Electron capture from Be³⁺ (n = 3) into Na¹⁰⁺ (n = 7)

An electron in ℝ³ has H = −½Δ − 11/r_A − 4/r_B in atomic units, with A and B fixed R apart. In ξ = (r_A+r_B)/R and η = (r_B−r_A)/R, the level 7iδ of NaBe¹⁴⁺ has axial angular momentum m = 2, no node in ξ and 4 nodes in η, and 8kδ has one more in η (the names are those of the united atom). How close do their energies E come for 13 ≤ R ≤ 20?

Bounds are rounded outwards (lower ones down, upper ones up). Percentages and the tables' bounds on the gap come from the printed numbers.

A's n = 7 parabolic state with n₁ = 0, n₂ = 4 has E ≈ −121/98 − 4/R − 168/(11R²) − 4704/(121R³), and B's n = 3 state with n₂ = 0 has E ≈ −8/9 − 11/R + 99/(4R³). To order 1/R these uncertified curves meet at 7/(305/882) = 20.2, and with all their terms at 17.0. Their combinations have 4 + 0 = 4 or 5 nodes in η.

With E = −2p²/R², 2r_Ar_B(H−E) is the sum of X = −∂(ξ²−1)∂ + 4/(ξ²−1) + p²(ξ²−1) − 15Rξ on ξ > 1 and Y = −∂(1−η²)∂ + 4/(1−η²) + p²(1−η²) − 7Rη on |η| < 1. Both levels use X's lowest eigenvalue α, with Y's fifth or sixth β. Those never coincide, so 7iδ and 8kδ can't cross. As α + β grows with p and vanishes at a level, the level is above a trial energy exactly when α + β > 0 there. On Laguerre and Legendre series, X and Y are diagonal plus a sum of squares. Dropping the squares beyond a cut gives exact floors under α and β, and zeroing the coefficients beyond it gives ceilings.
At R = 17.095 and p = 14.958, 7iδ has α ≤ −191.87 and β ≤ 191.86, so α + β ≤ −0.01, and 8kδ has α ≥ −191.88 and β ≥ 191.89, so α + β ≥ 0.01. In Y, 223.7(1−η²) − 119.7η crests at η = −0.27 with the value 239.7, 47.8 above 7iδ's β ≈ 191.9, so the electron has to tunnel from B to A.

At 17.095, cuts at N Laguerre and L Legendre terms give:
N | L | 7iδ | 8kδ | apart by at least | time
2 | 13 | [−2.79, −1.52] | [−2.06, −1.40] | overlap | 8 ms
2 | 15 | [−1.71, −1.52] | [−1.65, −1.48] | overlap | 9 ms
3 | 17 | [−1.592, −1.531] | [−1.532, −1.521] | overlap | 9 ms
3 | 19 | [−1.5369, −1.5312] | [−1.5316, −1.5303] | overlap | 10 ms
3 | 21 | [−1.53180, −1.53135] | [−1.53144, −1.53102] | overlap | 10 ms
4 | 24 | [−1.531400, −1.531396] | [−1.531072, −1.531069] | 0.000324 | 10 ms

From 13 to 20 the two trade places. The last column has each one's probability (uncertified) of being on B's side of the crest in Y's potential.
R | 7iδ | 8kδ | gap ≤ | on B
13 | [−1.737, −1.736] | [−1.662, −1.661] | 0.076 | 0.99, 0.03
17.05 | [−1.53297, −1.53296] | [−1.53219, −1.53218] | 0.00079 | 0.95, 0.05
17.08 | [−1.53189, −1.53188] | [−1.53148, −1.53147] | 0.00042 | 0.78, 0.22
17.095 | [−1.5313971, −1.5313970] | [−1.5310699, −1.5310698] | 0.000328 | 0.49, 0.51
17.11 | [−1.53099, −1.53098] | [−1.53059, −1.53058] | 0.00041 | 0.20, 0.80
17.14 | [−1.53029, −1.53028] | [−1.52951, −1.52950] | 0.00079 | 0.04, 0.96
20 | [−1.479, −1.478] | [−1.438, −1.437] | 0.042 | <0.01, >0.99

A table says nothing between its rows, but the product RE falls as R grows, by the virial theorem. So on a stretch [x, y] the gap is at least (y × 8kδ's floor at y − x × 7iδ's ceiling at x)/y. For instance,
on [19.45, 20], (19.45×1.487 − 20×1.438)/20 ≥ 0.00810;
on [19.01, 19.45], (19.01×1.494 − 19.45×1.454)/19.45 ≥ 0.00620;
on [18.65, 19.01], (18.65×1.5 − 19.01×1.467)/19.01 ≥ 0.00459;
on [17.0951, 17.0968], (17.0951×1.53139 − 17.0968×1.53102)/17.0968 ≥ 0.000217;
on [17.0934, 17.0951], (17.0934×1.53144 − 17.0951×1.53107)/17.0951 ≥ 0.000217;
on [17.0917, 17.0934], (17.0917×1.53149 − 17.0934×1.53112)/17.0934 ≥ 0.000217;
on [13.65, 14.28], (13.65×1.694 − 14.28×1.61)/14.28 ≥ 0.00926;
on [13, 13.65], (13×1.736 − 13.65×1.634)/13.65 ≥ 0.0193.
73 stretches prove a gap of at least 0.000200, 117 stretches (2.1 s) prove 0.000300, and 214 stretches (4.2 s) prove 0.000322. So the least gap is in [0.000322, 0.000328], which fixes it to 1.9%; its top end is 0.037% of Be³⁺'s n = 3 binding energy.

The slopes of the two series differ by 7/R² − 30.5/R³ − 191/R⁴ = 0.0156 at R = 17.1. With that, Landau–Zener theory (no bound) gives even odds of capture in one passage at the radial speed π(0.000328)²/(2 ln 2 × 0.0156) = 1.6×10⁻⁵.